Contact forces on a line: energy bounds for AAAAABB with masses 3 : 2

Particles on a continuous line, at zero total momentum, have H = Σpᵢ²/2mᵢ − Σgᵢⱼ δ(xᵢ − xⱼ), with ħ = 1, masses m_A = 3 and m_B = 2, and couplings g_AA = 0, g_AB = 3 and g_BB = 1. Like particles are bosons. Bound the bottom E of the spectrum of AAAAABB, and test its stability.

Bounds given as decimals are rounded outwards (lower ones down, upper ones up), and decimal values of ε down. Percentages come from the printed numbers.

Pairs. If the kinetic energy is shared out as Σaᵢⱼpᵢⱼ², with pᵢⱼ conjugate to xᵢ − xⱼ, each attractive pair contributes at least −g²/4a. With μ the reduced mass, the naive a = 1/(12μ) drops the pairs' overall motion, and Hall and Post's a = (mᵢ + mⱼ)/(2μΣm) does not. Their optimized version also mixes spectators' momenta into each pᵢⱼ (particles are numbered alphabetically). Percentages are gaps to the best upper bound, relative to its size.
The attractive pairs AB and BB get a = (5/72, 1/12) and E ≥ 10 × (−162/5) − 3 = −327 (267%), or a = (25/228, 2/19) and E ≥ 10 × (−513/25) − 19/8 = −8303/40 (133%). With p₁₆ = (p₁ − p₆)/2 − (9/71)(p₂ + p₃ + p₄ + p₅) − (7/142)p₇ and p₆₇ = (p₆ − p₇)/2, the shares can be a = (0.21207, 0.069206), rounded down, and E ≥ −109.71 (23%).

Orderings. Cut space into the orderings of the particles, and split each contact's g into shares y and y′ for the two orderings that meet there. In one ordering, give the particles numbers u that step up by y from left to right. Completing the squares |∂ᵢΨ + 2mᵢuᵢΨ|², with Σmu shifted to 0, absorbs those shares and leaves the energy ε = −2[Σmu² − (Σmu)²/Σm], so E ≥ min ε. One choice is y = g/2. Another is Barta's, 2mᵢuᵢ = −∂ᵢ ln ψ for ψ = exp(−Σκᵢⱼ|xᵢ − xⱼ|) with κ = μg, and then ε is ψ's local energy. Mirror images are counted together.
Here κ = 0 (AA), 18/5 (AB) and 1 (BB).
ordering | ε for y = g/2 | 2mu from ψ | its ε
AAAAABB | −377/19 | −36/5, −36/5, −36/5, −36/5, −36/5, 17, 19 | −2057/10
AAAABAB | −1854/19 | −36/5, −36/5, −36/5, −36/5, 49/5, 0, 19 | −7441/50
AAAABBA | −1259/19 | −36/5, −36/5, −36/5, −36/5, 49/5, 59/5, 36/5 | −5101/50
AAABAAB | −1962/19 | −36/5, −36/5, −36/5, 13/5, 0, 0, 19 | −5893/50
AAABABA | −3798/19 | −36/5, −36/5, −36/5, 13/5, 0, 59/5, 36/5 | −3553/50
AAABBAA | −1700/19 | −36/5, −36/5, −36/5, 13/5, 23/5, 36/5, 36/5 | −2509/50
AABAAAB | −1746/19 | −36/5, −36/5, −23/5, 0, 0, 0, 19 | −5641/50
AABAABA | −3258/19 | −36/5, −36/5, −23/5, 0, 0, 59/5, 36/5 | −3301/50
AABABAA | −234 | −36/5, −36/5, −23/5, 0, 23/5, 36/5, 36/5 | −2257/50
ABAAAAB | −1206/19 | −36/5, −59/5, 0, 0, 0, 0, 19 | −1337/10
ABAAABA | −126 | −36/5, −59/5, 0, 0, 0, 59/5, 36/5 | −869/10
BAAAAAB | −18 | −19, 0, 0, 0, 0, 0, 19 | −361/2
Halving is limited by AABABAA, where u = (0, 0, 3/2, 3, 9/2, 6, 6) and E ≥ −2[288 − 57²/19] = −234 (163%). Barta's choice is limited by AAAAABB, and gives E ≥ −2057/10 (131%).

Best shares. Maximizing min ε, with y + y′ ≥ g at each contact, is a convex problem, whose solution is rounded here. The last column compares its multipliers with the orderings' probabilities in the best one-term trial state, each rounded so that they add up to 1.
ordering | y | ε | probability
AAAAABB | 0, 0, 0, 0, 3.58, 0.5 | −93.15 | 0.071 / 0.042
AAAABAB | 0, 0, 0, 2.46, −0.58, 2.85 | −92.72 | 0.087 / 0.061
AAAABBA | 0, 0, 0, 2.81, 0.5, 0.15 | −93.38 | 0.094 / 0.098
AAABAAB | 0, 0, 1.45, 0.54, 0, 3.09 | −93.37 | 0.095 / 0.078
AAABABA | 0, 0, 1.69, 0.19, 1.94, −0.09 | −92.84 | 0.105 / 0.125
AAABBAA | 0, 0, 1.95, 0.5, 1.06, 0 | −93.21 | 0.104 / 0.138
AABAAAB | 0, 0.5, 1.55, 0, 0, 3.23 | −93.36 | 0.097 / 0.085
AABAABA | 0, 0.66, 1.31, 0, 2.17, −0.23 | −92.93 | 0.110 / 0.136
AABABAA | 0, 0.83, 1.05, 1.05, 0.83, 0 | −93.65 | 0.055 / 0.076
ABAAAAB | −0.41, 2.5, 0, 0, 0, 3.32 | −93.05 | 0.091 / 0.076
ABAAABA | −0.32, 2.34, 0, 0, 2.34, −0.32 | −92.77 | 0.054 / 0.061
BAAAAAB | 3.41, 0, 0, 0, 0, 3.41 | −93.03 | 0.037 / 0.024
So E ≥ −93.65, and with six decimals in y, E ≥ −93.12 (4.5%, 0.1 s).

Upper bounds. The state exp(−Σ c × gap between neighbours) is continuous if each rate c depends only on the two groups that the gap separates, and an ordering then has weight Π1/c, as does its mirror image.
Barta's ψ has c = 36/5 (A|AAAABB), 19 (B|AAAAAB), 72/5 (AA|AAABB), 19 (AB|AAAAB), 36 (BB|AAAAA), 108/5 (AAA|AABB), 19 (AAB|AAAB) and 144/5 (ABB|AAAA), and the weighted mean of its ε gives E ≤ −81.91. Rates (10, 16, 18, 20, 29, 24, 22, 28) give −88.47, and a sum of six such terms gives −89.14 (5.9 s).

Result. The same method bounds the fragments, whose energies are the break-up thresholds. For the whole cluster, −93.12 ≤ E ≤ −89.14. The thresholds obey E(AAAABB) ≥ −70.70, E(AAABB) + E(AA) ≥ −49.68, E(AAAAAB) ≥ −35.29 and E(AAAAB) + E(AB) ≥ −32.51, and the rest are no lower than the last, so AAAAABB is stable by at least 18.